Local energies for Rydberg atoms with blockade on a graph of six sites and eleven bonds

The bonds ⟨ij⟩ are 1–2, 1–3, 1–4, 2–3, 2–4, 2–5, 3–4, 3–5, 4–5, 4–6, 5–6. Each atom is 0 or 1 (excited, at energy δ), and bonded atoms are never both excited. Each allowed flip has amplitude −g. Enclose the lowest eigenvalue E₀ for
  (a) g = 2; δ = 1
  (b) g = 1; δ = 2
  (c) g = 1; δ = 1

Bounds are rounded outwards (lower ones down, upper ones up). Percentages come from the rounded numbers as printed.

(a) No off-diagonal element is positive, so by Perron–Frobenius some ground state is nonnegative and has every symmetry. Up to the site permutation (2 3), the amplitudes (with their weights) are ψ₁ on 000000 (1), ψ₂ on 100000 (1), ψ₃ on 010000 (2), ψ₄ on 000100 (1), ψ₅ on 000010 (1), ψ₆ on 000001 (1), ψ₇ on 100010 (1), ψ₈ on 100001 (1), ψ₉ on 010001 (2). The weight w counts the configurations that share an amplitude. H is symmetric for the squared norm Σ wψ², and ⟨H⟩ = Σ wψ(Hψ)/Σ wψ². On the amplitudes, H acts as
  (Hψ)₁ = −2ψ₂ − 4ψ₃ − 2ψ₄ − 2ψ₅ − 2ψ₆
  (Hψ)₂ = −2ψ₁ + ψ₂ − 2ψ₇ − 2ψ₈
  (Hψ)₃ = −2ψ₁ + ψ₃ − 2ψ₉
  (Hψ)₄ = −2ψ₁ + ψ₄
  (Hψ)₅ = −2ψ₁ + ψ₅ − 2ψ₇
  (Hψ)₆ = −2ψ₁ + ψ₆ − 2ψ₈ − 4ψ₉
  (Hψ)₇ = −2ψ₂ − 2ψ₅ + 2ψ₇
  (Hψ)₈ = −2ψ₂ − 2ψ₆ + 2ψ₈
  (Hψ)₉ = −2ψ₃ − 2ψ₆ + 2ψ₉
The row sums are −12, −5, −3, −1, −3, −7, −2, −2, −2, so E₀ ≥ −12 (Gershgorin).

For any positive ψ, the lowest level is a weighted average of the entry-by-entry ratios Hψ/ψ, as the overlap of ψ with that nonnegative ground state shows. So the least ratio is a lower bound (Barta), while ⟨H⟩ is an upper bound. ψ = (4, 2, 2, 2, 2, 2, 1, 1, 1) gives Hψ = (−24, −10, −8, −6, −8, −12, −6, −6, −6), with ratios −6, −5, −4, −3, −4, −6, −6, −6, −6. The least gives E₀ ≥ −6, and ⟨H⟩ = (−96 − 20 − 32 − 12 − 16 − 24 − 6 − 6 − 12)/(16 + 4 + 8 + 4 + 4 + 4 + 1 + 1 + 2) = −56/11 ≤ −5.0909.

ψ = (19, 10, 8, 6, 8, 12, 5, 6, 6) gives Hψ = (−104, −50, −42, −32, −40, −62, −26, −32, −28), with ratios of about −5.47, −5, −5.25, −5.33, −5, −5.17, −5.2, −5.33, −4.67. The least gives E₀ ≥ −104/19 ≥ −5.4737, and ⟨H⟩ = (−1976 − 500 − 672 − 192 − 320 − 744 − 130 − 192 − 336)/(361 + 100 + 128 + 36 + 64 + 144 + 25 + 36 + 72) = −2531/483 ≤ −5.2401.

Hence −5.4737 ≤ E₀ ≤ −5.2401, a gap of 4.5% of the trial energy's depth below the best unsymmetrized configuration (at 0). Numerically (uncertified) E₀ ≈ −5.2487, so the lower bound has 96% of the slack.

(b) Now
  (Hψ)₁ = −ψ₂ − 2ψ₃ − ψ₄ − ψ₅ − ψ₆
  (Hψ)₂ = −ψ₁ + 2ψ₂ − ψ₇ − ψ₈
  (Hψ)₃ = −ψ₁ + 2ψ₃ − ψ₉
  (Hψ)₄ = −ψ₁ + 2ψ₄
  (Hψ)₅ = −ψ₁ + 2ψ₅ − ψ₇
  (Hψ)₆ = −ψ₁ + 2ψ₆ − ψ₈ − 2ψ₉
  (Hψ)₇ = −ψ₂ − ψ₅ + 4ψ₇
  (Hψ)₈ = −ψ₂ − ψ₆ + 4ψ₈
  (Hψ)₉ = −ψ₃ − ψ₆ + 4ψ₉
The row sums are −6, −1, 0, 1, 0, −2, 2, 2, 2, so E₀ ≥ −6.

ψ = (6, 2, 2, 2, 2, 3, 1, 1, 1) gives Hψ = (−13, −4, −3, −2, −3, −3, 0, −1, −1), with ratios of about −2.17, −2, −1.5, −1, −1.5, −1, 0, −1, −1. The least gives E₀ ≥ −13/6 ≥ −2.1667, and ⟨H⟩ = (−78 − 8 − 12 − 4 − 6 − 9 − 1 − 2)/(36 + 4 + 8 + 4 + 4 + 9 + 1 + 1 + 2) = −40/23 ≤ −1.7391.

ψ = (20, 7, 6, 6, 6, 8, 3, 3, 3) gives Hψ = (−39, −12, −11, −8, −11, −13, −1, −3, −2), with ratios of about −1.95, −1.71, −1.83, −1.33, −1.83, −1.625, −0.33, −1, −0.67. The least gives E₀ ≥ −1.95, and ⟨H⟩ = (−780 − 84 − 132 − 48 − 66 − 104 − 3 − 9 − 12)/(400 + 49 + 72 + 36 + 36 + 64 + 9 + 9 + 18) = −1238/693 ≤ −1.7864.

Hence −1.95 ≤ E₀ ≤ −1.7864, a gap of 9.2% of the trial energy's depth below the best unsymmetrized configuration (at 0). Numerically E₀ ≈ −1.8079, so the lower bound has 87% of the slack.

(c) Now
  (Hψ)₁ = −ψ₂ − 2ψ₃ − ψ₄ − ψ₅ − ψ₆
  (Hψ)₂ = −ψ₁ + ψ₂ − ψ₇ − ψ₈
  (Hψ)₃ = −ψ₁ + ψ₃ − ψ₉
  (Hψ)₄ = −ψ₁ + ψ₄
  (Hψ)₅ = −ψ₁ + ψ₅ − ψ₇
  (Hψ)₆ = −ψ₁ + ψ₆ − ψ₈ − 2ψ₉
  (Hψ)₇ = −ψ₂ − ψ₅ + 2ψ₇
  (Hψ)₈ = −ψ₂ − ψ₆ + 2ψ₈
  (Hψ)₉ = −ψ₃ − ψ₆ + 2ψ₉
The row sums are −6, −2, −1, 0, −1, −3, 0, 0, 0, so E₀ ≥ −6.

ψ = (5, 3, 2, 2, 2, 3, 2, 2, 2) gives Hψ = (−14, −6, −5, −3, −5, −8, −1, −2, −1), with ratios of about −2.8, −2, −2.5, −1.5, −2.5, −2.67, −0.5, −1, −0.5. The least gives E₀ ≥ −14/5 = −2.8, and ⟨H⟩ = (−70 − 18 − 20 − 6 − 10 − 24 − 2 − 4 − 4)/(25 + 9 + 8 + 4 + 4 + 9 + 4 + 4 + 8) = −158/75 ≤ −2.1066.

ψ = (14, 6, 5, 5, 5, 7, 3, 3, 3) gives Hψ = (−33, −14, −12, −9, −12, −16, −5, −7, −6), with ratios of about −2.36, −2.33, −2.4, −1.8, −2.4, −2.29, −1.67, −2.33, −2. The least gives E₀ ≥ −12/5 = −2.4, and ⟨H⟩ = (−462 − 84 − 120 − 45 − 60 − 112 − 15 − 21 − 36)/(196 + 36 + 50 + 25 + 25 + 49 + 9 + 9 + 18) = −955/417 ≤ −2.2901.

Hence −2.4 ≤ E₀ ≤ −2.2901, a gap of 4.8% of the trial energy's depth below the best unsymmetrized configuration (at 0). Numerically E₀ ≈ −2.2979, so the lower bound has 93% of the slack.